H₅⁴⁺ as a regular pentagon, lowest π state: a lower bound from the local energy, built term by term

An electron moves around these fixed nuclei, with positions (x, y, z) in bohr:
  1: charge 1 at (1.19, 0, 0)
  2: charge 1 at (0.37, 1.13, 0)
  3: charge 1 at (−0.96, 0.7, 0)
  4: charge 1 at (−0.96, −0.7, 0)
  5: charge 1 at (0.37, −1.13, 0)
E is the lowest level that is odd in z. In atomic units, without the constant repulsion between the nuclei, H = −∇²/2 + V, where V is the sum over the nuclei of −(charge)/(distance from the nucleus). The lowest such state is χ = z times a positive function, as it has no nodes beyond those that its symmetry forces. Since ∇²χ = 0, ∇²(χf) = χΔf, where Δf = ∇²f + 2∇χ·∇f/χ.
A variational calculation with many Gaussians gives E ≈ −1.8052 (computed). The task is to prove a lower bound without a basis set.

Terms that are alike share a coefficient, and are written as sums:
  Σ is over all the nuclei
  Σ_K is over the pairs (1, 2), (1, 5), (2, 3), (3, 4) and (4, 5), 1.4 apart
Inside a sum, a is the electron's distance from the first nucleus and b from the second. So |∇a| = 1 and Δa = 4/a, and c = ∇a·∇b is the cosine of the angle between the directions to the two nuclei. Also r² = x² + y² + z².

The local energy of φ = χ exp(−S) is
  W = Hφ/φ = V + ΔS/2 − |∇S|²/2.
For any state ψ of this symmetry, integration by parts gives ⟨ψ|H − W|ψ⟩ = ∫|∇ψ − ψ∇φ/φ|²/2 ≥ 0, so E ≥ inf W (Barta's inequality). Here S must be finite inside the region. It may have cusps, but no kink across a surface, which would add a delta function to W. W is concave in the coefficients of S, so optimizing them is a convex problem with one constraint for each configuration, and only a few constraints are active. Adding a multiple of f to S changes W at the rate Δf/2 − ∇S·∇f. It can raise the best bound by at most its coefficient times the sum of these rates, weighted by the active constraints' Lagrange multipliers. Limits are for ε → 0⁺. Where W diverges, the constraint is that its leading coefficient is not negative, and the rates are those of that coefficient. The rates use the printed coefficients. Multipliers and optimized values are only computed. The multipliers add up to 1, apart from those where W diverges, and negligible ones are left out. “Proved” means that W ≥ the bound was verified for all configurations by interval arithmetic on boxes, with 1/r as a coordinate far away, and with each pole bounded through its coefficient. Proved bounds are rounded down, and the gaps and their percentages come from the bounds and E as printed.

Start with S = α Σ(a), a product of orbitals on all the nuclei. W's poles at the nuclei must not be negative, so α ≥ 1/2. But far away all the ∇a are parallel, so |∇S|² tends to at least 25/4, and the best bound is only −25/8. S needs each cusp only near its own nucleus.

Each new term comes from a scan of simple ones, with additive constants sized from the variational calculation. Every candidate in turn is added, with all the coefficients roughly optimized, and one is picked by how close its bound comes to the computed E, with a penalty for a long formula. The other candidates shown are sampled afterwards, favouring those that gain, but leaving out any that beat it or nearly tie. Pairs of the candidates shown are tried too, though some may be skipped. A pair is kept only if it looks clearly better than those tried that include the term picked and have no tiny coefficient. The search also tries dropping a term that it added earlier. These tries are reported only when they are adopted.

Round 1. About 55 candidates are tried for a term βf, including these:
  f = z²/√(10 + r²), Δf = −9z²/((10 + r²)√(10 + r²)) + 3r²z²/((10 + r²)²√(10 + r²)) + 6/√(10 + r²).
  f = z²/(1 + r²), Δf = 6/(1 + r²) − 18z²/(1 + r²)² + 8r²z²/(1 + r²)³.
  f = √(2 + r²), Δf = 5/√(2 + r²) − r²/((2 + r²)√(2 + r²)).
  f = Σ_K(ln(2 + ab)), Δf = Σ_K(4a/(b(2 + ab)) + 4b/(a(2 + ab)) + 2c/(2 + ab) − a²/(2 + ab)² − b²/(2 + ab)² − 2abc/(2 + ab)²).
  f = Σ_K(1/(a + b)), Δf = Σ_K(−4/(a(a + b)²) − 4/(b(a + b)²) + 4(1 + c)/(a + b)³).
  f = Σ_K((a − b)²), Δf = Σ_K(20 − 8a/b − 8b/a − 4c).
With all the coefficients optimized again:
  f | best β | bound
  z²/√(10 + r²) | no gain (meaning under about 1% of what is left to gain)
  z²/(1 + r²) | no gain
  √(2 + r²) | −1.6 | −1.925
  Σ_K(ln(2 + ab)) | 0.62 | −1.945
  Σ_K(1/(a + b)) | −0.24 | −2.391
  Σ_K((a − b)²) | −0.043 | −1.840
Keep Σ_K((a − b)²), so that S = α Σ(a) + β Σ_K((a − b)²).
With β = −0.043 and α = 0.33, E ≥ −1.842 is proved, which leaves a gap of 0.037 to the computed E.
At the optimum, the active constraints are:
  (1) (0, 0, 1.4), 1.8 from nuclei 1, 2, 3, 4 and 5: multiplier 0.7
  (2) (2, 0, 0), 0.81 from nucleus 1: multiplier 0.3

Round 2. About 50 candidates are tried for a term γf, including these:
  f = √(10 + r²), Δf = 5/√(10 + r²) − r²/((10 + r²)√(10 + r²)).
  f = Σ(a²/(2 + a)), Δf = Σ(10/(2 + a) − 8a/(2 + a)² + 2a²/(2 + a)³).
  f = ln(10 + r²), Δf = 10/(10 + r²) − 4r²/(10 + r²)².
  f = Σ(√(2 + a²)), Δf = Σ(5/√(2 + a²) − a²/((2 + a²)√(2 + a²))).
  f = Σ(1/(2 + a²)), Δf = Σ(8a²/(2 + a²)³ − 10/(2 + a²)²).
One more from the sample is left out, because its weighted sum of rates is unreliable.
With all the coefficients optimized again:
  f | rates at (1), (2) | weighted sum | best γ | bound
  √(10 + r²) | 0.19, −0.18 | 0.079 | 0.40 | −1.818
  Σ(a²/(2 + a)) | 0.83, −0.92 | 0.31 | 0.13 | −1.810
  ln(10 + r²) | 0.096, −0.12 | 0.031 | 1.1 | −1.817
  Σ(√(2 + a²)) | 0.92, −1.0 | 0.34 | 0.11 | −1.814
  Σ(1/(2 + a²)) | 0.18, 0.045 | 0.14 | 0.17 | −1.816
Keep Σ(a²/(2 + a)), so that S = α Σ(a) + β Σ_K((a − b)²) + γ Σ(a²/(2 + a)).
With γ = 0.132, β = −0.0487 and α = 0.2357, E ≥ −1.8097 is proved, which leaves a gap of 0.0045.
At the optimum, the active constraints are:
  (1) (0.03, 0, 1.88), 2.2 from nuclei 1, 2, 3, 4 and 5: multiplier 0.69
  (2) (1.8, 0, 0), 0.61 from nucleus 1: multiplier 0.18
  (3) (0.45, 0.32, 0), 0.81 from nuclei 1 and 2: multiplier 0.13

Round 3. About 30 candidates are tried for a term δf, including these:
  f = ln(Σ(1/(3 + a)⁴)), for which, with m for the sum, ∇m = Σ((−4/(3 + a)⁵)∇a), Δm = Σ(20/(3 + a)⁶ − 16/(a(3 + a)⁵)) and Δf = Δm/m − |∇m|²/m².
  f = Σ_K((a − b)⁴), Δf = Σ_K(16(a − b)³/a − 16(a − b)³/b + 24(1 − c)(a − b)²).
  f = Σ_K(1/(a² + b²)), Δf = Σ_K(−20/(a² + b²)² + 8a²/(a² + b²)³ + 8b²/(a² + b²)³ + 16abc/(a² + b²)³).
  f = z²/(10 + r²)², Δf = 6/(10 + r²)² − 36z²/(10 + r²)³ + 24r²z²/(10 + r²)⁴.
  f = ln(Σ(1/(1 + a)²)), for which, with m for the sum, ∇m = Σ((−2/(1 + a)³)∇a), Δm = Σ(6/(1 + a)⁴ − 8/(a(1 + a)³)) and Δf = Δm/m − |∇m|²/m².
  f = Σ_K((a − b)²/(a + b)²), Δf = Σ_K(8(a − b)/(a(a + b)²) − 8(a − b)/(b(a + b)²) + 4(1 − c)/(a + b)² − 8(a − b)²/(a(a + b)³) − 8(a − b)²/(b(a + b)³) + 12(1 + c)(a − b)²/(a + b)⁴).
  f = z²/(10 + r²), Δf = 6/(10 + r²) − 18z²/(10 + r²)² + 8r²z²/(10 + r²)³.
With all the coefficients optimized again:
  f | rates at (1), (2), (3) | weighted sum | best δ | bound
  ln(Σ(1/(3 + a)⁴)) | 0.393, −0.745, −1.39 | −0.044 | −0.013 | −1.8095
  Σ_K((a − b)⁴) | 0.0020, −23, 4.2 | −3.6 | −0.00047 | −1.8085
  Σ_K(1/(a² + b²)) | 0.41, 0.49, −6.2 | −0.43 | −0.00076 | −1.8095
  z²/(10 + r²)² | −0.019, 0.017, 0.028 | −0.0064 | −0.097 | −1.8092
  ln(Σ(1/(1 + a)²)) | 0.34, −0.68, −1.3 | −0.057 | −0.0066 | −1.8095
  Σ_K((a − b)²/(a + b)²) | 0.10, −1.2, 0.75 | −0.050 | no gain
  z²/(10 + r²) | −0.23, 0.23, 0.29 | −0.080 | −0.0071 | −1.8093
Keep Σ_K((a − b)⁴), so that S = α Σ(a) + β Σ_K((a − b)²) + γ Σ(a²/(2 + a)) + δ Σ_K((a − b)⁴).
With δ = −0.0005, γ = 0.132, β = −0.04784 and α = 0.2358, E ≥ −1.8086 is proved, which leaves a gap of 0.0034.

So far, S = 0.2358 Σ(a) − 0.04784 Σ_K((a − b)²) + 0.132 Σ(a²/(2 + a)) − 0.0005 Σ_K((a − b)⁴)
gives E ≥ −1.8086. The gap is 0.19% of the binding energy, −E.

The search went further. Those steps are left out, as each gained little or was not proved, but they did lead to a better bound. The best one proved is E ≥ −1.8085, which leaves a gap of 0.0033, and comes from
  S = 0.2289 Σ(a) − 0.048 Σ_K((a − b)²) + 0.14 Σ(a²/(2 + a)) − 0.0004 Σ_K((a − b)⁴) − 0.005 Σ(1/(1 + a²)).